Slowest relaxation of exchange of quanta between equally spaced levels

N particles react by
A + C ⇌ 2B, k = 9 forward, 1 back
A + D ⇌ B + C, k = 9 forward, 3 back
A + E ⇌ B + D, k = 6 forward, 4 back
A + E ⇌ 2C, k = 3 forward, 6 back
A + F ⇌ B + E, k = 4 forward, 2 back
A + F ⇌ C + D, k = 3 forward, 9 back
B + D ⇌ 2C, k = 3 forward, 9 back
B + E ⇌ C + D, k = 1 forward, 6 back
B + F ⇌ C + E, k = 2 forward, 9 back
B + F ⇌ 2D, k = 1 forward, 9 back
C + E ⇌ 2D, k = 1 forward, 2 back
C + F ⇌ D + E, k = 6 forward, 9 back
D + F ⇌ 2E, k = 4 forward, 3 back
at rates k·nn′/N, or k·n(n − 1)/N for like reactants. Bound the master equation's least nonzero decay rate Δ, over all compositions, as N → ∞.

All bounds are rounded outwards (lower ones down, upper ones up). The percentage width comes from the printed bounds.

Write dp/dt = −Hp/N. Detailed balance holds at A:B:C:D:E:F = 1:3:1:1:2:3, so H is similar to a sum of positive terms hᵢⱼ, one for each pair of particles. It conserves n(B) + 2n(C) + 3n(D) + 4n(E) + 5n(F). Two particles: H = [[9,−2], [−9,2]] on AC,BB; H = [[9,−3], [−9,3]] on AD,BC; H = [[9,−4,−12], [−6,7,−18], [−3,−3,30]] on AE,BD,CC; H = [[7,−2,−9], [−4,3,−6], [−3,−1,15]] on AF,BE,CD; H = [[3,−9,−18], [−2,10,−4], [−1,−1,22]] on BF,CE,DD; H = [[6,−9], [−6,9]] on CF,DE; H = [[4,−6], [−4,6]] on DF,EE; and H = 0 on any other pair. So a pair term has norm 33.

Upper bounds. The fractions obey a′ = −9ac − 9ad − 9ae − 7af + b² + 3bc + 4bd + 2be + 6c² + 9cd, b′ = 18ac + 9ad + 6ae + 4af − 2b² − 3bc − 7bd − 3be − 3bf + 9c² + 6cd + 9ce + 9d², c′ = −9ac + 9ad + 6ae + 3af + b² − 3bc + 6bd + be + 2bf − 30c² − 15cd − 10ce − 6cf + 2d² + 9de, d′ = −9ad + 6ae + 3af + 3bc − 7bd + be + 2bf + 9c² − 15cd + 2ce + 6cf − 22d² − 9de − 4df + 3e², e′ = −9ae + 4af + 4bd − 3be + 2bf + 6c² + 6cd − 10ce + 6cf + 2d² − 9de + 8df − 6e², f′ = −7af + 2be − 3bf + 9cd + 9ce − 6cf + 9d² + 9de − 4df + 3e². Near an equilibrium, linear observables are eigenfunctions up to an error of order 1/√N, so each nonzero eigenvalue x of the linearized dynamics is at least Δ. Among the species present, its matrix is minus the Jacobian. For absent species it is instead minus the rate matrix of one such particle in that background, which counts as lost when a reaction leaves two of them. A search for equilibria with low x gave these examples. By composition A:B:C:D:E:F,
1:0:0:0:0:0 has [[0,0,0,0,0,0], [0,0,0,0,0,0], [0,0,9,0,0,0], [0,0,0,9,0,0], [0,0,0,0,9,0], [0,0,0,0,0,7]], x²(x − 7)(x − 9)³ = 0, so Δ ≤ 7.
0:0:0:0:0:1 has [[7,0,0,0,0,0], [0,3,0,0,0,0], [0,0,6,0,0,0], [0,0,0,4,0,0], [0,0,0,0,0,0], [0,0,0,0,0,0]], x²(x − 3)(x − 4)(x − 6)(x − 7) = 0, so Δ ≤ 3.
1:9:9:27:162:729 has [[6885,−477,−369,−108,−9,7], [−4293,2925,−1773,−486,−60,23], [−3321,−1773,6975,−1494,−168,33], [−2916,−1458,−4482,5769,−762,33], [−1458,−1080,−3024,−4572,2313,−292], [5103,1863,2673,891,−1314,196]]/937, so Δ ≤ 2.814.
1:3:1:1:2:3 has [[57,−17,−21,−12,3,7], [−51,37,−51,−12,−6,5], [−21,−17,131,−34,−8,−3], [−12,−4,−34,119,−14,−11], [6,−4,−16,−28,61,−24], [21,5,−9,−33,−36,26]]/11, so Δ ≤ 6.990.
1:6:4:8:32:96 has [[1068,−120,−129,−51,−3,7], [−720,476,−408,−135,−24,14], [−516,−272,1283,−305,−44,9], [−408,−180,−610,1135,−140,−7], [−96,−128,−352,−560,523,−104], [672,224,216,−84,−312,81]]/147, so Δ ≤ 3.918.

Lower bounds. H² sums products of pair terms that coincide (≥ 0), share one particle (T) or are disjoint (R ≥ 0). If T + tR ≥ κH for n particles and some fixed t, averaging over the n-subsets of N particles gives T + tR(n − 3)/(N − 3) ≥ κH(N − 2)/(n − 2). For large N the left side is at most H², so Δ ≥ κ/(n − 2). For n = 3, κ is the least generalized eigenvalue away from the zero mode. On the worst classes of connected states on which H acts:
AAD,ABC,BBB: H = [[18,−3,0], [−18,12,−6], [0,−9,6]], T = [[162,−54,18], [−324,117,−42], [162,−63,24]], κ² − 13κ + 9 = 0, κ = (13 − √133)/2
AAE,ABD,ACC,BBC: H = [[18,−4,−12,0], [−12,16,−18,−6], [−6,−3,48,−2], [0,−9,−18,8]], T = [[162,−72,−324,48], [−216,177,−306,−36], [−162,−51,1278,−72], [216,−54,−648,60]], 79κ³ − 3063κ² + 24246κ + 20250 = 0, κ = −0.7607
AAF,ABE,ACD,BBD,BCC: H = [[14,−2,−9,0,0], [−8,12,−6,−8,−12], [−6,−1,33,−2,−6], [0,−6,−9,16,−18], [0,−3,−9,−6,36]], T = [[98,−32,−225,34,78], [−128,86,54,−84,0], [−150,9,756,−32,−294], [102,−63,−144,154,−216], [78,0,−441,−72,432]], 186κ⁴ − 8102κ³ + 102163κ² − 413724κ + 336796 = 0, κ = 1.076
ACF,ADE,BBF,BCE,BDD,CCD: H = [[22,−9,−2,−2,0,−18], [−6,27,0,−3,−8,−12], [−9,0,8,−9,−18,0], [−4,−9,−4,16,−4,−12], [0,−6,−2,−1,36,−18], [−3,−3,0,−1,−6,60]], T = [[345,−234,−30,−2,224,−972], [−156,510,40,−61,−364,−360], [−135,270,42,−81,−342,594], [−4,−183,−36,162,100,−516], [112,−273,−38,25,732,−1050], [−162,−90,22,−43,−350,2304]], κ = 0.9206
BFF,CEF,DDF,DEE: H = [[6,−9,−18,0], [−4,16,−4,−18], [−2,−1,30,−6], [0,−6,−8,24]], T = [[18,−81,−198,270], [−36,192,124,−426], [−22,31,402,−246], [40,−142,−328,402]], 11κ³ − 326κ² + 1763κ + 2568 = 0, κ = −1.186
CFF,DEF,EEE: H = [[12,−9,0], [−12,13,−18], [0,−4,18]], T = [[72,−90,162], [−120,174,−378], [48,−84,216]], κ² − 18κ + 36 = 0, κ = 9 − 3√5
That proves nothing.
For n = 4, t = 1, κ is the least generalized eigenvalue away from the zero mode. On the worst classes of connected states on which H acts:
AAAF,AABE,AACD,ABBD,ABCC,BBBC: H = [[21,−2,−9,0,0,0], [−12,21,−6,−8,−12,0], [−9,−1,51,−2,−6,0], [0,−12,−18,25,−18,−9], [0,−6,−18,−6,54,−6], [0,0,0,−9,−18,15]], T + R = [[294,−64,−450,34,78,0], [−384,334,108,−228,−324,144], [−450,18,2160,−86,−510,54], [306,−342,−774,562,−414,−144], [234,−162,−1530,−138,2052,−294], [0,216,486,−144,−882,240]], κ = 0.4632
BFFF,CEFF,DDFF,DEEF,EEEE: H = [[9,−9,−18,0,0], [−6,22,−4,−18,0], [−3,−1,38,−6,0], [0,−12,−16,28,−36], [0,0,0,−4,36]], T + R = [[54,−162,−396,270,0], [−108,456,248,−606,648], [−66,62,932,−318,216], [120,−404,−848,870,−1944], [0,48,64,−216,1080]], 7κ⁴ − 546κ³ + 13004κ² − 89856κ − 112176 = 0, κ = −1.074
That proves nothing.

Lower bounds on Δ as n grows. Knabe's version uses only the n-particle gap ε and the pair term's norm, and the other columns are κ/(n − 2):
n | largest matrix | gap ε of H ≥ | Knabe (ε − 33)/(n − 2) | t = 0 | t = 1 | t = 100 | seconds
3 | 6 | 12 | none | fails (≈ −1.2) | fails (≈ −1.2) | fails (≈ −1.2) | 0.06
4 | 12 | 12.68 | none | fails (≈ −0.55) | fails (≈ −0.54) | fails (≈ −0.50) | 0.08
5 | 20 | 13.61 | none | fails (≈ −0.11) | fails (≈ −0.081) | fails (≈ −0.013) | 0.1
7 | 49 | 16.55 | none | 0.461 | 0.526 | 0.636 | 0.4
10 | 141 | 22.52 | none | 0.964 | 1.06 | 1.20 | 2

So 1.20 ≤ Δ ≤ 2.814, a width of 57% of the upper bound. A worst state (uncertified) at n = 10, t = 100 has mean composition ≈0:7:1:<1:8:84%, against <1:1:1:3:17:78% for the best equilibrium above.